Diffusion coefficient of a two-lane exclusion process

Each site of an infinite chain is a rung, with no particle (0), one in the upper (U) or lower (L) lane, or both (2). Strings of adjacent sites change at these rates:
U0 ⇌ 0U: 4 both ways
UL ⇌ 02: 1 both ways
20 ⇌ LU: 1 both ways
2L ⇌ L2: 1/4 both ways
L0 ⇌ 0L: 1 both ways
LU ⇌ 02: 1/4 both ways
20 ⇌ UL: 1/4 both ways
2U ⇌ U2: 1/16 both ways
U ⇌ L: 1/2 forward, 1 back
In equilibrium the sites are independent, and 0, U, L, 2 have probabilities 1/6, 1/3, 1/6, 1/3. Particles are conserved, so there is no gap: if nothing else is conserved, hydrodynamics predicts that a wave of small wave number k relaxes at the rate Dk². Bound the Green–Kubo coefficient D.

Bounds are rounded outwards (lower ones down, upper ones up). Percentages come from the printed bounds, and the one after “at least” is rounded down.

The density is 7/6, and the particle number's variance per site is χ = 17/36. By the Varadhan–Spohn formula, Dχ is the infimum of ΣPc(d + δG)². The sum is over the forward moves, of probability P, rate c and particle displacement d, and δG is the change in any weighted count G of local patterns. G = 0 gives Dχ ≤ (1/18)(4) + (1/18) + (1/18) + (1/18)(1/4) + (1/36) + (1/18)(1/4) + (1/18)(1/4) + (1/9)(1/16) = 59/144, so D ≤ 59/68.

Upper bounds. Let N count a pattern, with * for any site. Scaling one count optimally removes b²/A, where b = ΣPc·d·δG and A = ΣPc·δG². For G = N(2U) − N(U2), the flux Pc splits by (d, δG), apart from (0, 0), as (0, −1): 1/27, (0, 1): 1/27, (1, −2): 11/432, (1, −1): 41/324, (1, 0): 67/324, (1, 1): 4/81, (1, 2): 1/648. The distinct gains from a pattern of up to 2 sites that contains no 0, alone or less its mirror image:
G | b | A | D ≤
N(UL) | 1/96 | 593/2592 | 0.8667
N(U2) | 1/16 | 223/1296 | 0.8196
N(L2) | −1/96 | 31/288 | 0.8656
N(LU) − N(UL) | −1/48 | 763/2592 | 0.8646
N(2U) − N(U2) | −1/8 | 29/81 | 0.7753
N(2L) − N(L2) | 1/48 | 163/864 | 0.8628
Together, N(2U) − N(U2) and N(LU) − N(UL) have A = [[928,−232], [−232,763]]/2592 and b = (−1/8, −1/48). The weights −A⁻¹b = (0.397, 9/47) remove b·A⁻¹b, and give D ≤ 0.7542.

Lower bounds. Take other reversible rates a, of either sign, on the same moves, such that forward minus backward rates in a window equal h(window less its last site) − h(window less its first). Then ΣPa·δG = 0 for every G, and Cauchy–Schwarz gives Dχ ≥ (ΣPad)²/Σ(Pa²/c).
With each rule padded to 2 sites (an odd extra site goes on the right), take a = 3 for U0→0U, 2 for UL→02, 2 for 20→LU, 1 for 2L→L2, 2 for L0→0L, 1 for LU→02, 1 for 20→UL, and otherwise 0. Then h = 3[U] + 2[L] + 3[2], where brackets test a pattern. So Dχ ≥ (11/18)²/(97/72), and D ≥ 0.5870.

Optimizing over all patterns, or all such rates, within a window:
sites | independent choices of a | D ≥ | D ≤ | seconds
2 | 4 | 0.5877 | 0.7541 | 0.01
3 | 10 | 0.6664 | 0.7320 | 0.1
4 | 51 | 0.7040 | 0.7269 | 1
5 | 192 | 0.7145 | – | 3

So 0.7145 ≤ D ≤ 0.7269, a width of 1.7% of the upper bound. The uncorrelated estimate G = 0 is too high by at least 19%. With the same rates at other densities (a on 4 sites, G on 3):
density | bound from G = 0 | D ≥ | D ≤
31/110 | 2.414 | 2.253 | 2.313
13/20 | 1.698 | 1.458 | 1.527
45/28 | 0.3797 | 0.3263 | 0.3314
351/190 | 0.2046 | 0.1916 | 0.1925